Which solvable potential comes closest to a power-law potential in two dimensions?

In the continuum in two dimensions, H = −∇² + V(r) (ħ = 1, mass ½), with V(r) = r^(1/8). With n radial nodes, bound the levels (n = 0, m = 0), (n = 1, m = 0), (n = 1, |m| = 1) and (n = 2, m = 0) by pointwise comparison with solvable potentials. Errors, in brackets, are relative to the kinetic energy.

Bounds are rounded outwards (lower ones down, upper ones up). Errors and the gap come from the printed numbers.

Let U be V plus the centrifugal term. If U − W ≥ c everywhere, min–max puts each level above c plus W's level, and U − W ≤ c puts it below. Each c is proved in interval arithmetic, for rounded parameters. Only some of the forms tried are listed. On each side the last is the best, leaving aside any that barely improves on a simpler one. Errors are measured from the middle of the node count's interval.

For n = 0, m = 0, U = r^(1/8) − 0.25/r², and a validated node count gives 1.20877 < E < 1.20878, with a kinetic energy near 0.0711.
- The Coulomb form, W = s(s − 1)/r² − b/r, has the level −b²/(2n + 2s)². With s = 0.5 and b = 0.26: W = −0.25/r² − 0.26/r and U − W ≥ 1.22037, tightest at r ≈ 1.9. Adding −(0.26/1)² ≈ −0.06760 gives E ≥ 1.1527 (79%).
- From below, the search found no gain from moving s away from 0.5 in the Coulomb form.
- The oscillator form, W = s(s − 1)/r² + b²r², has the level b(4n + 2s + 1). With s = 0.5 and b = 0.0727: W = −0.25/r² + 0.00528529r² and U − W ≤ 1.10534, tightest at r ≈ 3.7. Adding 0.0727·2 ≈ 0.14540 gives E ≤ 1.2508 (59%).
- From above, the search found no gain from moving s away from 0.5 in the oscillator form.
The gap is 138%. This is how far the two best curves lie from U:
r | 0.47 | 1.4 | 3 | 5.4 | 8.4
probability inside r | 2% | 16% | 50% | 85% | 98%
Coulomb, below | 0.243 | 0.008 | 0.013 | 0.062 | 0.115
oscillator, above | 0.197 | 0.073 | 0.006 | 0.025 | 0.173

For n = 1, m = 0, U = r^(1/8) − 0.25/r², and a validated node count gives 1.38136 < E < 1.38137, with a kinetic energy near 0.0813.
- Coulomb, with s = 0.5 and b = 0.835: W = −0.25/r² − 0.835/r and U − W ≥ 1.38929, tightest at r ≈ 5.4. Adding −(0.835/3)² ≈ −0.07747 gives E ≥ 1.3118 (86%).
- Oscillator, with s = 0.5 and b = 0.0277: W = −0.25/r² + 0.00076729r² and U − W ≤ 1.25709, tightest at r ≈ 10. Adding 0.0277·6 ≈ 0.16620 gives E ≤ 1.4233 (52%).
- The trigonometric Rosen–Morse form, W = s(s − 1)α²/sin²(αr) − bα cot(αr), has the level −b²/(2n + 2s)² + α²(n + s)² inside a wall at π/α. With α = 0.14, s = 1.09 and b = 0.688: W = 0.00192276/sin²(0.14r) − 0.09632 cot(0.14r) and U − W ≤ 1.35021, tightest at r ≈ 1.3 and 12. Adding 0.2926² − (0.688/4.18)² ≈ 0.05852 gives E ≤ 1.4088 (34%).

For n = 1, |m| = 1, U = r^(1/8) + 0.75/r², and a validated node count gives 1.43764 < E < 1.43765, with a kinetic energy near 0.0846.
- Coulomb, with s = 1.5 and b = 1.43: W = 0.75/r² − 1.43/r and U − W ≥ 1.47487, tightest at r ≈ 8.7. Adding −(1.43/5)² ≈ −0.08180 gives E ≥ 1.3930 (53%).
- The Pöschl–Teller form, W = α²s(s − 1)/sinh²(αr) − α²b(b + 1) sech²(αr), has the level −α²(b − s − 2n)² if b > s + 2n. With α = 0.089, s = 1.24 and b = 5.68: W = 0.0023572896/sinh²(0.089r) − 0.3005417504 sech²(0.089r) and U − W ≥ 1.47823, tightest at r ≈ 2.9 and 15. Adding −(0.089·2.44)² ≈ −0.04716 gives E ≥ 1.4310 (7.9%).
- Oscillator, with s = 1.5 and b = 0.0215: W = 0.75/r² + 0.00046225r² and U − W ≤ 1.30029, tightest at r ≈ 14. Adding 0.0215·8 ≈ 0.17200 gives E ≤ 1.4723 (41%).
- Trigonometric Rosen–Morse, with α = 0.092, s = 2.07 and b = 1.33: W = 0.0187469136/sin²(0.092r) − 0.12236 cot(0.092r) and U − W ≤ 1.41066, tightest at r ≈ 3.3 and 15. Adding 0.28244² − (1.33/6.14)² ≈ 0.03285 gives E ≤ 1.4436 (7.0%).

For n = 2, m = 0, U = r^(1/8) − 0.25/r², and a validated node count gives 1.46779 < E < 1.46780, with a kinetic energy near 0.0863.
- Coulomb, with s = 0.5 and b = 1.43: W = −0.25/r² − 1.43/r and U − W ≥ 1.47487, tightest at r ≈ 8.7. Adding −(1.43/5)² ≈ −0.08180 gives E ≥ 1.3930 (87%).
- Oscillator, with s = 0.5 and b = 0.0176: W = −0.25/r² + 0.00030976r² and U − W ≤ 1.33546, tightest at r ≈ 17. Adding 0.0176·10 ≈ 0.17600 gives E ≤ 1.5115 (51%).
- Trigonometric Rosen–Morse, with α = 0.089, s = 1.44 and b = 1.13: W = 0.0050187456/sin²(0.089r) − 0.10057 cot(0.089r) and U − W ≤ 1.4271, tightest at r ≈ 2.0 and 19. Adding 0.30616² − (1.13/6.88)² ≈ 0.06676 gives E ≤ 1.4939 (30%).

By these comparisons, the step from (n = 1, |m| = 1) up to (n = 2, m = 0) is between −0.06 and 0.07, which leaves their order open.